Which orbitals give the best lower bound from a few operators: one C–N σ and one π bond of cyanamide with its C–N3 bond stretched to 1.85 Å

Cyanamide (CH₂N₂, SMILES NC#N, with its heavy atoms numbered from the left), with its C–N3 bond stretched from 1.15 to 1.85 Å. We keep 4 electrons in 4 localized RHF/6-31G orbitals, and freeze the other 18. Filled in the mean field: 1 = σ(C–N3), 2 = π(C–N3). Empty: 3 = π*(C–N3), 4 = σ*(C–N3).

Let a_p and b_p remove an up and a down electron from orbital p, and E_pq = a_p†a_q + b_p†b_q. Then H = Σ h_pq E_pq + ½ Σ (pq|rs) (E_pq E_rs − δ_qr E_ps) is defined by these rounded integrals, with h_pq = h_qp and (pq|rs) = (qp|rs) = (rs|pq). Any others are set to zero. That can drop small repulsion integrals, apart from their mean field, which we add to h. With that and the rounding, this H is only a model of the active space. Energies are in millihartree.
h11 = −2079, h22 = −1576, h33 = −1458, h44 = −1443, h14 = −102, h23 = −116
(11|11) = 592, (11|22) = 447, (11|33) = 440, (11|44) = 477, (22|22) = 419, (22|33) = 438, (22|44) = 432, (33|33) = 500, (33|44) = 512, (44|44) = 663
(12|12) = 57, (13|13) = 34, (14|14) = 114, (23|23) = 171, (24|24) = 20, (34|34) = 30
(11|14) = 79, (11|23) = 69, (22|14) = 18, (22|23) = 13, (33|14) = −26, (33|23) = −55, (44|14) = −95, (44|23) = −113
(12|13) = 35, (12|24) = 13, (12|34) = 31, (13|24) = 22, (13|34) = 9, (14|23) = 115, (24|34) = −6

E₀ is the lowest energy of this finite-basis H for 4 electrons with total spin 0. ⟨H⟩ is linear in the moments γ_pq = ⟨E_pq⟩ and Γ(pq|rs) = ⟨E_pq E_rs⟩ − δ_qr γ_ps, the spin-free one- and two-electron reduced density matrices (RDMs). As H is real, we can take the state to be real, with γ_pq = γ_qp and Γ(pq|rs) = Γ(rs|pq) = Γ(qp|sr). Minimizing ⟨H⟩ over all values of the moments that meet a chosen set of necessary conditions is a semidefinite program, and gives a lower bound (the variational 2-RDM method, or bootstrap).

Our operators are the excitations E_pq, the triplet excitations M_pq = √6 b_p†a_q, the singlet pairs S_pq = b_q a_p + b_p a_q, the triplet pairs T_pq = √6 a_q a_p, the hole pairs S† and T†, and c_p = √2 a_p and c†. The square roots only clear fractions. Averaging a state over all directions of its spin leaves γ and Γ unchanged, so we always do so, for trial states too. Then γ and Γ determine the averages of our operators' products. Normal ordering gives
⟨E_pq†E_rs⟩ = δ_pr γ_qs + Γ(qp|rs)
⟨M_pq†M_rs⟩ = 3δ_pr γ_qs − Γ(qp|rs) − 2Γ(qs|rp)
⟨S_pq†S_rs⟩ = Γ(pr|qs) + Γ(ps|qr)
For holes, add 2δ_pq w_rs + 2δ_rs w_pq − δ_ps w_rq − δ_rq w_ps to each Γ(pq|rs), where w = δ − γ.

The N-representability conditions that we impose are:
- Sum rules, two for the number of electrons and one for the total spin: Σ γ_pp = 4, Σ_r Γ(pq|rr) = 3γ_pq and Σ_r Γ(pr|rq) = 0.
- Box bounds: 0 ≤ γ_pp ≤ 2, 0 ≤ Γ(pp|qq) ≤ 4, and any other γ is within ±1 and Γ within ±2.
- ⟨A†A⟩ ≥ 0 for each single operator A above.
- The square O†O has ⟨O†O⟩ ≥ 0 for every real combination O of the operators in a chosen basis, so that their moment matrix ⟨A†B⟩ is positive semidefinite. It has a block for each type of operator, and the constant 1 counts as type E. Complete blocks give the P (S, T), Q (S†, T†) and G (E, M) conditions.

This H is small enough to diagonalize, so we do that first. To make a trial state, we take the main kets of the exact lowest state, and optimize and round their amplitudes. This trial state, which we don't normalize, gives an upper bound. In its kets, pq creates the singlet pair a_p†b_q† + a_q†b_p†, and pp creates a_p†b_p†.
ψ = 100|11 22⟩ − 37|11 33⟩ − 7|22 44⟩ − 5|11 23⟩ + 5|12 34⟩ − 4|14 23⟩ − 3|14 22⟩ − 3|14 33⟩ + 3|33 44⟩
Its energy is U ≈ −4728.324, and its correlation energy, counted from its first ket, is 103. The orbitals hold 1.97, 1.74, 0.26 and 0.03 electrons. By the gap we mean U minus the lower bound, and by a gain or loss a rise or fall of the lower bound. We also solve with complete blocks beforehand, and use that bound and E₀ to judge our progress and decide when to stop.

We start with an empty basis. The bound is then −9339.

A complete block is the same condition in any orbitals, but a few operators are not, and nor are the box bounds. We add up to 23 operators in these orbitals, and then start again in atom-centred orbitals that span the same space. To set that budget, we made a first run in each set of orbitals, not shown here. Each could go past 10 operators while its gap was still large, but had to stop once it had 22 or more. They added 24 and 23 respectively, and the second was cut off with its gap still large. We took the smallest number, but at least 10. At each step we look for single operators or small groups that would rule out the current minimizer, and shortlist them, mainly by cheap estimates that use ψ. We try each candidate by solving again, and keep the one that raises the bound most per operator. Those that we show or work through are picked afterwards: the winner, and a sample that favours large gains and violations. Choices are made before rounding, and ties or very near ties are broken arbitrarily. Gains, losses and computed bounds follow from the rounded gaps, so a very small gain or loss shows as zero. Moments, matrix entries, weights and other diagnostics are each rounded from unrounded values, so they can disagree in the last digits, or show as zero when small. Numbers are computed in floating point unless they are called proved. Proved bounds are rounded outwards, and the windows between them come from the printed numbers, as do percentages. By the minimizer we mean the optimal moments, taken near their analytic centre if they aren't unique.

The dual solution is a certificate: it writes ⟨H⟩ as the bound plus nonnegative terms, such as weighted squares. A term's slack is its value in ψ, so the slacks add up to the gap and show where the bound, or ψ, falls short. In a tight certificate, an operator's square can therefore have a large weight only if the operator nearly annihilates ψ. A certificate's split into squares isn't unique, so squares that we quote in different places can come from different splits.

Step 1. The gap is 4611. We try 22 candidates, and show 9.
(a) The minimizer has Γ(14|32) = −2 (0.10 in ψ; coefficient 230 in ⟨H⟩, counting every term with this moment), Γ(12|34) = −2 (−0.11 in ψ; coefficient 62 in ⟨H⟩), γ22 = 2, γ33 = 0, Γ(11|22) = 4, Γ(12|21) = −2, Γ(33|44) = 0 and Γ(34|43) = 0. For O = M12 − M43,
⟨O†O⟩ = [3γ22 − 2Γ(11|22) − Γ(12|21)] + [3γ33 − 2Γ(33|44) − Γ(34|43)] + 2[Γ(12|34) + 2Γ(14|32)] = 0.00 + 0.00 − 12.00 = −12.00, against 1.0 in ψ.
Adding M12 and M43 would constrain Γ(14|32) and Γ(12|34), whose box-bound terms have slack 484 + 117 = 601. They gain 478.
(b) The minimizer has Γ(14|32) = −2 (0.10 in ψ; coefficient 230 in ⟨H⟩) and Γ(12|34) = −2 (−0.11 in ψ; coefficient 62 in ⟨H⟩). For A = S13† and B = S24†,
⟨A†A⟩ = 2 − γ11 − γ33 + Γ(11|33) + Γ(13|31) = 0
⟨A†B⟩ = Γ(12|34) + Γ(14|32) = −4, ⟨B†B⟩ = 2 − γ22 − γ44 + Γ(22|44) + Γ(24|42) = 0
So O = A + B has ⟨O†O⟩ = −8.0, against 0.24 in ψ.
Adding S13† and S24† would constrain Γ(14|32) and Γ(12|34), whose box-bound terms have slack 484 + 117 = 601. They gain 248.
(c) The minimizer has Γ(14|44) = 2 (0.00 in ψ; coefficient −190 in ⟨H⟩) and Γ(23|44) = 2 (0.01 in ψ; coefficient −226 in ⟨H⟩). For A = E44, B = E14, C = E23 and D = E41,
⟨A†A⟩ = γ44 + Γ(44|44) = 0
⟨A†B⟩ = Γ(14|44) = 2, ⟨B†B⟩ = γ44 + Γ(14|41) = 0
⟨A†C⟩ = Γ(23|44) = 2, ⟨B†C⟩ = Γ(14|32) = −2, ⟨C†C⟩ = γ33 + Γ(23|32) = 0
⟨A†D⟩ = γ14 + Γ(14|44) = 3, ⟨B†D⟩ = Γ(14|14) = −2, ⟨C†D⟩ = Γ(14|23) = −2, ⟨D†D⟩ = γ11 + Γ(14|41) = 2
So O = A − 0.9B − 0.9C − 0.8D has ⟨O†O⟩ = −20, against 1.2 in ψ.
Adding E14, E23, E41 and E44 would constrain Γ(23|44), Γ(14|44), Γ(14|32), Γ(14|23) and 2 more, whose box-bound terms have slack 524 + 495 + 484 + 409 + 310 = 2222. They gain 2059.
Gains from other candidates: E14, E41 and E44 → 787; M12 and M13 → 546; M12, M13 and M43 → 1144; M13, M34 and M43 → 216; S13 and S24 → 248; S11†, S14† and S23† → 628.
We keep E14, E23, E41 and E44.

Step 2. The gap is 2552. We try 22 candidates, and show 12.
Terms with most slack, taking at most one from each block: 155(2 − Γ(23|33)) has 304; 171(2 + Γ(23|23)) has 234; 102(2 + Γ(12|31)) has 209.
(a) The minimizer has Γ(14|23) = −1.83 (−0.22 in ψ; coefficient 230 in ⟨H⟩), Γ(23|23) = −2 (−0.63 in ψ; coefficient 171 in ⟨H⟩), γ22 = 0.91, γ33 = 0.91, γ44 = 0.19, Γ(14|32) = −0.26, Γ(14|41) = −0.15 and Γ(23|32) = 0.91. For O = E14 + 0.8 E32 + 0.6 E23,
⟨O†O⟩ = [γ44 + Γ(14|41)] + 0.64[γ22 + Γ(23|32)] + 0.36[γ33 + Γ(23|32)] + 1.6Γ(14|23) + 1.2Γ(14|32) + 0.96Γ(23|23) = 0.04 + 1.16 + 0.66 − 2.93 − 0.31 − 1.92 = −3.30, against 0.43 in ψ.
Adding E32 would constrain Γ(23|23), whose box-bound term has slack 234. It gains 458.
(b) The minimizer has Γ(23|33) = 2 (0.04 in ψ; coefficient −110 in ⟨H⟩), Γ(22|33) = 0.91 and Γ(33|33) = 0. For O = S33 − 0.8 S23,
⟨O†O⟩ = 2Γ(33|33) + 0.64[Γ(22|33) + Γ(23|32)] − 3.2Γ(23|33) = 0.00 + 1.16 − 6.40 = −5.24, against 0.38 in ψ.
Adding S23 and S33 would constrain Γ(23|33), whose box-bound term has slack 304. They gain 245.
Gains from other candidates: the constant → 43; E11 → 375; E22 → 112; E33 → 355; M12 and M13 → 453; M13, M31 and M34 → 265; M23 and M33 → 245; M31, M34 and M43 → 256; S14 and S23 → 148; S12† and S13† → 449.
We keep E32, which moves an electron from π(C–N3) to π*(C–N3). To see why E23 and E32 go together, note that E23|11 33⟩ = E32|11 22⟩. These kets have amplitudes −37 and 100 in ψ, so they cancel in E23 + 0.37 E32. Its square averages to 0.048 in ψ, against 0.27 for E23 alone. The new certificate has E32 in the square of E23 + 0.81 E14 − 0.63 E44 + 0.57 E32 + …, with weight 150, and its cross terms with E32 supply 139 of the coefficient 230 of Γ(14|23) in ⟨H⟩.

In tables, O combines the new operators, and perhaps some already in the basis, so that its square has a negative average at the minimizer.

Step 3. The gap is 2094. We try 22 candidates, and show 9.
The off-diagonal moments that lower the minimizer's energy most, relative to ψ, are Γ(11|14) = −2 (−0.02 in ψ; coefficient 158 in ⟨H⟩), Γ(11|23) = −2 (−0.09 in ψ; coefficient 138 in ⟨H⟩), Γ(23|33) = 2 (0.04 in ψ; coefficient −110 in ⟨H⟩) and γ23 = 0.66 (−0.04 in ψ; coefficient −232 in ⟨H⟩).
add | O | ⟨O†O⟩ | in ψ | gain
E33 | E33 − 0.8 E23 − 0.7 E32 | −6.5 | 0.77 | 536
M12, M13 | M12 − M13 | −16 | <0.1 | 395
M13, M24 | M13 − M24 | −12 | 0.1 | 185
M23, M33 | M23 + 0.9 M33 | −10 | 0.6 | 327
S12, S13 | S13 + 0.8 S12 | −5.1 | 1.3 | 267
S23, S33 | S33 − 0.9 S23 | −6.8 | 0.37 | 327
S11†, S14†, S22† | S11† + S14† + 0.9 S22† | −24 | 0.4 | 370
S11†, S14†, S23† | S11† + S14† + 0.9 S23† | −24 | 0.1 | 511
S12†, S13† | S12† + S13† | −9.3 | 0.03 | 423
We keep E33, which counts the electrons in π*(C–N3). The new certificate has E33 in the square of E23 + 0.81 E14 − 0.62 E44 + 0.6 E32 − 0.33 E33 + …, with weight 147, and its cross terms with E33 supply −58 of the coefficient −232 of γ23 in ⟨H⟩.

Step 4. The gap is 1558. We try 22 candidates, and show 8.
Terms with most slack: 82(2 + Γ(12|31)) has 168; 82(2 + Γ(11|14)) has 162; 80(2 + Γ(11|23)) has 153.
(a) The minimizer has Γ(11|23) = −2 (−0.09 in ψ; coefficient 138 in ⟨H⟩), γ11 = 1.95, γ22 = 1.74, γ33 = 0.26, Γ(11|11) = 1.90, Γ(23|23) = −0.95 and Γ(23|32) = 0.26. For O = E23 + 0.7 E32 + 0.6 E11,
⟨O†O⟩ = [γ33 + Γ(23|32)] + 0.49[γ22 + Γ(23|32)] + 0.36[γ11 + Γ(11|11)] + 1.4Γ(23|23) + 2.04Γ(11|23) = 0.52 + 0.98 + 1.39 − 1.33 − 4.08 = −2.52, against 1.5 in ψ.
Adding E11 would constrain Γ(11|14) and Γ(11|23), whose box-bound terms have slack 162 + 153 = 315. It gains 291.
(b) The minimizer has Γ(12|13) = −2 (0.00 in ψ; coefficient 70 in ⟨H⟩) and Γ(12|43) = −2 (0.00 in ψ; coefficient 62 in ⟨H⟩). For A = M13, B = M21 and C = M24,
⟨A†A⟩ = 3γ33 − 2Γ(11|33) − Γ(13|31) = 0.05
⟨A†B⟩ = −3Γ(12|13) = 6, ⟨B†B⟩ = 3γ11 − 2Γ(11|22) − Γ(12|21) = 0.73
⟨A†C⟩ = −2Γ(12|43) − Γ(13|42) = 6, ⟨B†C⟩ = 3γ14 − Γ(12|24) − 2Γ(14|22) = −3.97, ⟨C†C⟩ = 3γ44 − 2Γ(22|44) − Γ(24|42) = 0.05
So O = A − 0.9B − 0.9C has ⟨O†O⟩ = −27, against 0.8 in ψ.
Adding M13, M21 and M24 would constrain Γ(12|13), Γ(12|43), Γ(13|42) and Γ(14|22), whose box-bound terms have slack 140 + 124 + 88 + 30 = 382. They gain 378.
Gains from other candidates: M12, M21 and M24 → 213; M12 and M34 → 129; S12 and S13 → 268; S11†, S14† and S22† → 315; S11†, S14† and S23† → 457; S14† and S23† → 165.
We keep E11, which counts the electrons in σ(C–N3).

Step 5. The gap is 1267. We try 22 candidates, and show 8.
(a) The minimizer has Γ(12|31) = −2 (0.05 in ψ; coefficient 70 in ⟨H⟩), γ23 = 0.57 (−0.04 in ψ; coefficient −232 in ⟨H⟩), γ22 = 1.80, γ33 = 0.19, Γ(11|22) = 3.53, Γ(11|23) = −0.10, Γ(11|33) = 0.37, Γ(12|21) = −1.77 and Γ(13|31) = −0.18. For O = M12 − M13,
⟨O†O⟩ = [3γ22 − 2Γ(11|22) − Γ(12|21)] + [3γ33 − 2Γ(11|33) − Γ(13|31)] − 2[3γ23 − 2Γ(11|23) − Γ(12|31)] = 0.11 + 0.01 − 7.82 = −7.70, against 0.05 in ψ.
Adding M12 and M13 would constrain Γ(12|31), whose box-bound term has slack 168. They gain 135.
(b) The minimizer has Γ(12|42) = −2 (0.00 in ψ; coefficient 26 in ⟨H⟩) and Γ(13|42) = −2 (0.00 in ψ; coefficient 44 in ⟨H⟩). For A = E24, B = E12, C = E13 and D = E31,
⟨A†A⟩ = γ44 + Γ(24|42) = 0
⟨A†B⟩ = Γ(12|42) = −2, ⟨B†B⟩ = γ22 + Γ(12|21) = 0.03
⟨A†C⟩ = Γ(13|42) = −2, ⟨B†C⟩ = γ23 + Γ(12|31) = −1.43, ⟨C†C⟩ = γ33 + Γ(13|31) = 0.01
⟨A†D⟩ = Γ(13|24) = −2, ⟨B†D⟩ = Γ(12|13) = −2, ⟨C†D⟩ = Γ(13|13) = −2, ⟨D†D⟩ = γ11 + Γ(13|31) = 1.78
So O = A + 0.9B + 0.9C + 0.8D has ⟨O†O⟩ = −17, against 1.1 in ψ.
Adding E12, E13, E24 and E31 would constrain Γ(12|31), Γ(12|13), Γ(13|42), Γ(13|24) and 2 more, whose box-bound terms have slack 168 + 140 + 88 + 87 + 120 = 603. They gain 520.
Gains from other candidates: the constant → 101; E12, E13 and E21 → 362; E22 → 101; M13, M34 and M43 → 107; S14 and S23 → 167; S11†, S14† and S23† → 356.
We keep E12, E13, E24 and E31. The new certificate has E31 in the square of E12 + 0.63 E24 + 0.49 E13 + 0.37 E31, with weight 94, and its cross terms with E31 supply all of the coefficient 70 of Γ(12|13) in ⟨H⟩.

Step 6. The gap is 747. We try 22 candidates, and show 9.
Terms with most slack: 62(2 + Γ(12|43)) has 124; 62(2 + Γ(12|34)) has 117.
Off the diagonal, the energy is lowered most by γ23 = 0.66 (−0.04 in ψ; coefficient −232 in ⟨H⟩), Γ(12|43) = −2 (0.00 in ψ; coefficient 62 in ⟨H⟩) and Γ(12|34) = −2 (−0.11 in ψ; coefficient 62 in ⟨H⟩).
add | O | ⟨O†O⟩ | in ψ | gain
E21, E34, E43 | E21 + E34 + E43 | −12 | 0.4 | 605
E34 | E13 + E34 | −4.0 | 0.05 | 235
E43 | E43 + 0.7 E12 − 0.7 E24 | −5.4 | 0.14 | 195
M13, M24 | M13 − M24 | −7.8 | 0.10 | 120
M14, M23 | M14 − M23 | −7.5 | 0.54 | 115
S14, S23 | S14 + S23 | −3.6 | 0.07 | 107
S11†, S22† | S11† + S22† | −8.0 | 0.49 | 114
S14†, S23† | S14† + S23† | −3.6 | 0.07 | 108
S22†, S23† | S22† − 0.9 S23† | −4.6 | 0.64 | 79
We keep E34, which moves an electron from σ*(C–N3) to π*(C–N3). Since E34 takes an electron from the nearly empty σ*(C–N3), it nearly annihilates ψ, and its square averages to only 0.043 there. The new certificate has E34 in the square of E34 + 0.56 E24 + 0.47 E12 + 0.14 E13 + …, with weight 66, and its cross terms with E34 supply all of the coefficient 62 of Γ(12|43) in ⟨H⟩.

Steps 7 to 13, showing only what we keep:
step | gap | add | O | ⟨O†O⟩ | in ψ | gain
7 | 512 | E21 | E12 + 0.9 E21 | −2.9 | 0.26 | 235
8 | 276.6 | E43 | E43 + 0.9 E34 | −3.0 | 0.31 | 134.5
9 | 142.1 | E42 | E24 + 0.8 E42 | −1.4 | 1.1 | 62.7
10 | 79.4 | 1 | E14 + 0.6 E11 + 0.4 E41 − 1.1 | −0.68 | 0.27 | 25.6
11 | 53.8 | M14, M23, M32, M41 | M23 + 0.5 M14 − 0.5 M32 − 0.2 M41 | −2.7 | 0.18 | 28.6
12 | 25.18 | M33 | M23 + 0.7 M33 − 0.4 M32 | −0.20 | 0.046 | 1.49
13 | 23.69 | M13, M31 | M13 − 0.2 M31 | −0.20 | 0.26 | 1.76

With 23 operators added, the bound is −4750.25 and the gap is 21.93.

The sum-of-squares certificate for the conditions that we chose, rounded to rational numbers and verified in exact arithmetic, proves E₀ ≥ −4750.26. These are some of its main squares:
weight | operator | slack
231 | E14 + 0.47 E23 − 0.43 E44 + 0.34 E32 + … | 5.4
85 | E23 − 0.52 E44 + 0.38 E32 − 0.17 E33 + … | 1.6
12 | M23 + 0.82 M33 − 0.34 M32 − 0.04 M41 | 0.2
Since E14 puts an electron into the nearly full σ(C–N3), it nearly annihilates ψ, and its square averages to only 0.045 there.
Note that M23|11 33⟩ = −M32|11 22⟩. These kets have amplitudes −37 and 100 in ψ, so they cancel in M23 − 0.37 M32. Its square averages to 0.032 in ψ, against 0.73 for M23 alone.

With the trial state, we have proved −4750.26 ≤ E₀ ≤ −4728.32, a window of 21.94, or 21% of ψ's correlation energy. Our earlier diagonalization gave E₀ ≈ −4729.63, so the lower bound is off by 20.63 and the upper by 1.31.

Now take atom-centred orbitals. In terms of the first set of orbitals χ, they are:
1 = sp(C→N3) ≈ 0.88χ1 + 0.47χ4
2 = p(N3→C) ≈ 0.47χ1 − 0.88χ4
3 = pz(C) ≈ 0.77χ2 + 0.64χ3
4 = pz(N3) ≈ 0.64χ2 − 0.77χ3
The integrals are rounded afresh, so E₀ may change a little:
h11 = −2023, h22 = −1500, h33 = −1641, h44 = −1391, h12 = −209, h34 = −38
(11|11) = 702, (11|22) = 371, (11|33) = 570, (11|44) = 323, (22|22) = 767, (22|33) = 295, (22|44) = 644, (33|33) = 578, (33|44) = 271, (44|44) = 675
(12|12) = 7, (13|13) = 99, (14|14) = 2, (23|23) = 2, (24|24) = 39, (34|34) = 4
(11|12) = 5, (11|34) = −11, (22|12) = −26, (22|34) = −17, (33|12) = 4, (33|34) = −13, (44|12) = −23, (44|34) = −18
(12|34) = 3, (13|23) = 6, (13|24) = 9

As before, we first diagonalize H, solve with complete blocks, and make a trial state:
ψ = 100|11 34⟩ + 61|12 34⟩ + 46|12 33⟩ + 42|11 33⟩ + 41|11 44⟩ + 25|22 33⟩ + 19|22 34⟩ + 15|12 44⟩ + 9|13 24⟩ − 5|33 44⟩ + 4|22 44⟩
Its energy is U ≈ −4731.495, and its correlation energy, counted from the determinant of its most occupied natural orbitals, is 104. The orbitals hold 1.52, 0.48, 1.11 and 0.90 electrons, each rounded separately.

With the same starting basis, the bound is −5944.

Step 1. The gap is 1213. We try 22 candidates, and show 11.
(a) The minimizer has Γ(13|13) = −2 (−0.01 in ψ; coefficient 99 in ⟨H⟩), Γ(11|11) = 0 and Γ(33|33) = 0. For O = S11 + S33,
⟨O†O⟩ = 2Γ(11|11) + 2Γ(33|33) + 4Γ(13|13) = 0.00 + 0.00 − 8.00 = −8.00, against 2.8 in ψ.
Adding S11 and S33 would constrain Γ(13|13), whose box-bound term has slack 197. They gain 198.
(b) The minimizer has Γ(24|24) = −2 (−0.01 in ψ; coefficient 39 in ⟨H⟩), γ22 = 1, γ44 = 1, Γ(22|22) = 0 and Γ(44|44) = 0. For O = S22† + S44†,
⟨O†O⟩ = [4 − 4γ22 + 2Γ(22|22)] + [4 − 4γ44 + 2Γ(44|44)] + 4Γ(24|24) = 0.00 + 0.00 − 8.00 = −8.00, against 2.8 in ψ.
Adding S22† and S44† would constrain Γ(24|24), whose box-bound term has slack 78. They gain 78.
(c) The minimizer has γ11 = 1, γ33 = 1 and Γ(13|31) = 0. For O = E13 + E31,
⟨O†O⟩ = [γ33 + Γ(13|31)] + [γ11 + Γ(13|31)] + 2Γ(13|13) = 1.00 + 1.00 − 4.00 = −2.00, against 0.86 in ψ.
Adding E13 and E31 would constrain Γ(13|13), whose box-bound term has slack 197. They gain 99.
Gains from other candidates: E22 and E33 → 10; M11 and M12 → 6; M11, M12 and M44 → 6; M12 and M22 → 122; M13, M14 and M24 → 80; M13, M14 and M41 → 15; M13 and M31 → 99; S11† and S33† → 198.
We keep S11 and S33.

Step 2. The gap is 1015. We try 22 candidates, and show 11.
(a) The minimizer has Γ(12|22) = 2 (0.16 in ψ; coefficient −52 in ⟨H⟩), γ22 = 1, Γ(11|22) = 1, Γ(12|21) = 1 and Γ(22|22) = 0. For O = M12 + 0.8 M22,
⟨O†O⟩ = [3γ22 − 2Γ(11|22) − Γ(12|21)] + 0.64[3γ22 − 3Γ(22|22)] − 4.8Γ(12|22) = 0.00 + 1.92 − 9.60 = −7.68, against 0.24 in ψ.
Adding M12 and M22 would constrain Γ(12|22), whose box-bound term has slack 112. They gain 122.
(b) The minimizer has Γ(22|33) = 2 (0.60 in ψ), γ33 = 1 and Γ(33|33) = 0. For O = E22 − E33,
⟨O†O⟩ = [γ22 + Γ(22|22)] + [γ33 + Γ(33|33)] − 2Γ(22|33) = 1.00 + 1.00 − 4.00 = −2.00, against 0.77 in ψ.
Adding E22 and E33 gains 10.
(c) The minimizer has Γ(24|24) = −2 (−0.01 in ψ; coefficient 39 in ⟨H⟩), γ44 = 1 and Γ(44|44) = 0. For O = S22† + S44†,
⟨O†O⟩ = [4 − 4γ22 + 2Γ(22|22)] + [4 − 4γ44 + 2Γ(44|44)] + 4Γ(24|24) = 0.00 + 0.00 − 8.00 = −8.00, against 2.8 in ψ.
Adding S22† and S44† would constrain Γ(24|24), whose box-bound term has slack 78. They gain 78.
Gains from other candidates: E21 and E22 → 99; E24 and E42 → 39; M12 and M34 → 42; M24 and M42 → 39; S12 → 28; S22 → 18; S22 and S44 → 108; S44 → 12.
We keep M12 and M22. The operator M22 + 1.8 M12 puts an electron into the bonding combination of p(N3→C) and sp(C→N3), φ2 + 1.8φ1 (where φ_p is orbital p), which already holds 1.96 electrons. So its square averages to only 0.20 in ψ, against 1.2 for M22 alone. The new certificate has M22 in the square of M12 + 0.09 M22, with weight 113.

Step 3. The gap is 893. We try 22 candidates, and show 7.
Terms with most slack: 39(2 + Γ(24|24)) has 78; 394(1 − γ12) has 75; 54(2 − Γ(12|44)) has 70.
Off the diagonal, the energy is lowered most by γ12 = 1 (0.81 in ψ; coefficient −418 in ⟨H⟩), Γ(24|24) = −2 (−0.01 in ψ; coefficient 39 in ⟨H⟩), Γ(34|44) = 2 (0.28 in ψ; coefficient −36 in ⟨H⟩) and Γ(12|44) = 2 (0.70 in ψ; coefficient −46 in ⟨H⟩).
add | O | ⟨O†O⟩ | in ψ | gain
E11, E44 | E11 − E44 | −2.0 | 0.77 | 10
E24, E42 | E24 + E42 | −2.0 | 0.87 | 39
M13, M14, M24 | M14 − 0.9 M13 + 0.8 M24 | −29 | 1.9 | 96
M21 | M12 − M21 | −12 | 4.9 | 102
M34 | M12 − M34 | −12 | 0.7 | 42
S12 | S33 + 0.8 S12 | −5.1 | 1.1 | 23
S22†, S44† | S22† + S44† | −8.0 | 2.8 | 78
We keep M21, which moves an electron from sp(C→N3) to p(N3→C) and flips its spin. The operator M21 − 1.8 M22 takes an electron from the antibonding combination of sp(C→N3) and p(N3→C), φ1 − 1.8φ2, which holds only 0.04 electrons. So its square averages to only 0.33 in ψ, against 3.3 for M21 alone. The new certificate has M21 in the square of M21 − 0.65 M22 + …, with weight 56, and its cross terms with M21 supply −219 of the coefficient −418 of γ12 in ⟨H⟩.

Steps 4 to 16, showing only what we keep:
step | gap | add | O | ⟨O†O⟩ | in ψ | gain
4 | 791 | S22, S44 | S22 + S33 + S44 | −24 | 1.5 | 103
5 | 688 | M34 | M12 − M34 | −11 | 0.7 | 40
6 | 648 | S12 | S33 + 0.9 S12 | −6.0 | 1.3 | 38
7 | 610 | M44 | M34 + 0.8 M44 | −7.7 | 0.51 | 47
8 | 563 | M43 | M43 − 0.6 M44 | −2.1 | 0.13 | 60
9 | 503 | T14, T24 | T24 − 0.6 T14 | −2.5 | 0.04 | 91
10 | 412 | T13, T23 | T13 + T24 − 0.7 T23 | −12 | 2.3 | 107
11 | 305 | E11, E44 | E44 − 0.9 E11 | −0.89 | 0.55 | 41
12 | 264.0 | E22 | E44 − 0.9 E11 + 0.7 E22 | −0.53 | 0.80 | 18.4
13 | 245.6 | E21 | E44 + 0.9 E22 − 0.7 E11 − 0.5 E21 | −0.31 | 0.23 | 32.6
14 | 213.0 | E12 | E11 − 0.9 E12 − 0.9 E44 | −0.43 | 0.078 | 35.1
15 | 177.9 | 1 | E12 + E22 − 1.4 | −0.25 | 0.095 | 27.7
16 | 150.2 | S11†, S33† | S11† + S33† | −2.6 | 0.29 | 55.1

With 23 operators added, the bound is −4826.6 and the gap is 95.1.

The sum-of-squares certificate for the conditions that we chose, rounded to rational numbers and verified in exact arithmetic, proves E₀ ≥ −4826.6. These are some of its main squares:
weight | operator | slack
281 | E22 + 0.6 E44 + 0.42 E12 − 1.13 + … | 8
32 | M34 + 0.77 M44 − 0.35 M43 − 0.18 M22 + … | 4
22 | M43 − 0.65 M44 + 0.23 M22 − 0.2 M12 + … | 4
Note that E44|11 34⟩ = |11 34⟩. So this ket of ψ is annihilated by E44 − 1. Its square averages to 0.21 in ψ, against 1.0 for E44 alone.

With the trial state, we have proved −4826.6 ≤ E₀ ≤ −4731.4, a window of 95.2, or 92% of ψ's correlation energy. Our earlier diagonalization gave E₀ ≈ −4731.9, so the lower bound is off by 94.7 and the upper by 0.5.

Each set of orbitals has its own trial state, and complete blocks would leave them gaps of 6.04 and 5.03. So to compare them, we give how far each gap is above that:
operators added, at most | localized orbitals | atom-centred orbitals
0 | 4605 | 1208
5 | 2088 | 786
9 | 1261 | 605
14 | 136.1 | 407
18 | 47.8 | 240.6
23 | 15.89 | 90.1